A conformal image of the disc, of degree 8

The region is the image of |z| < 1 under f = z + z³/18 − z⁵/30 − z⁷/21 + z⁸/48. Bound the lowest eigenvalue λ of the continuum −∇² with a hard wall.

Bounds are rounded outwards (lower ones down, upper ones up). Gaps and percentages come from the printed bounds.

Here f′ = 1 + z²/6 − z⁴/6 − z⁶/3 + z⁷/6, and 1/6 + 1/6 + 1/3 + 1/6 ≤ 1, so Re f′ > 0 and f is one-to-one. Pulled back to the disc, with z = r exp(iθ), the problem is −∇²ψ = λ|f′|²ψ. The area is π(1 + 1/108 + 1/180 + 1/63 + 1/288) ≤ 1.03417π, so with j = 2.4048255…, Faber–Krahn gives λ ≥ j²/1.03417 ≥ 5.592. The trial state 1 − r² gives λ ≤ 1/(1/6 + 1/2160 + 1/7560 + 1/4536 + 1/25920) ≤ 5.970. The torsion function solves −∇²w₁ = |f′|² term by term:

source | term of w₁ | ∫source×w₁/π
1 | (1 − r²)/4 | 0.1264027
r⁴/36 | (1 − r⁶)/1296 | 0.0005883
r⁸/36 | (1 − r¹⁰)/3600 | 0.0002361
r¹²/9 | (1 − r¹⁴)/1764 | 0.0005070
r¹⁴/36 | (1 − r¹⁶)/9216 | 0.0000987
−r¹³/9 × cos θ | −(r − r¹⁵)/2016 × cos θ | 0.0000016
r²/3 × cos 2θ | (r² − r⁴)/36 × cos 2θ | 0.0003876
−r⁶/18 × cos 2θ | −(r² − r⁸)/1080 × cos 2θ | −0.0000260
r¹⁰/9 × cos 2θ | (r² − r¹²)/1260 × cos 2θ | 0.0000280
−r¹¹/18 × cos 3θ | −(r³ − r¹³)/2880 × cos 3θ | 0.0000005
−r⁴/3 × cos 4θ | −(r⁴ − r⁶)/60 × cos 4θ | 0.0001091
−r⁸/9 × cos 4θ | −(r⁴ − r¹⁰)/756 × cos 4θ | 0.0000197
r⁹/18 × cos 5θ | (r⁵ − r¹¹)/1728 × cos 5θ | 0.0000005
−2r⁶/3 × cos 6θ | −(r⁶ − r⁸)/42 × cos 6θ | 1/7056
r⁷/3 × cos 7θ | (r⁷ − r⁹)/96 × cos 7θ | 0.0000241

The last column adds up to m₁ ≤ 0.12852. The disc with the same torsional rigidity πm₁ has a lower level (Kohler-Jobin), so λ ≥ j²/√(8m₁) ≥ 5.7034. Iterate −∇²wₙ₊₁ = |f′|²wₙ exactly, with mₙ = ∫|f′|²wₙ/π and m₀ = area/π. Then wₙ has the energy m₂ₙ₋₁/m₂ₙ, an upper bound, and the variance m₂ₙ₋₂/m₂ₙ − (m₂ₙ₋₁/m₂ₙ)². From below, Payne–Rayner's (∫ψ)² ≥ (4π/λ)∫ψ² gives λ²ⁿ⁺¹ ≥ 4/m₂ₙ, and Temple can use λ₂ ≥ 11.1, twice Faber–Krahn's bound (Krahn–Szegő).

n | m₂ₙ₋₁ | m₂ₙ | variance | Payne–Rayner | Temple | upper | Temple's gap/upper | time so far
1 | 0.1285195 | 0.02148042 | 12.35 | 5.7104 | 3.570 | 5.984 | 40% | 6 ms
2 | 0.003709133 | 0.0006439267 | 0.18 | 5.7364 | 5.726 | 5.7602 | 0.59% | 40 ms
3 | 0.0001119002 | 1.944949×10⁻⁵ | 0.00632 | 5.7414 | 5.7521 | 5.75338 | 0.022% | 0.1 s

The best mixtures of the first two, three and four iterates put λ in [5.738, 5.755], [5.753057, 5.753108] and [5.753103, 5.753105]. Against the last upper bound, Faber–Krahn is 2.8% too low, and Kohler-Jobin 0.86%.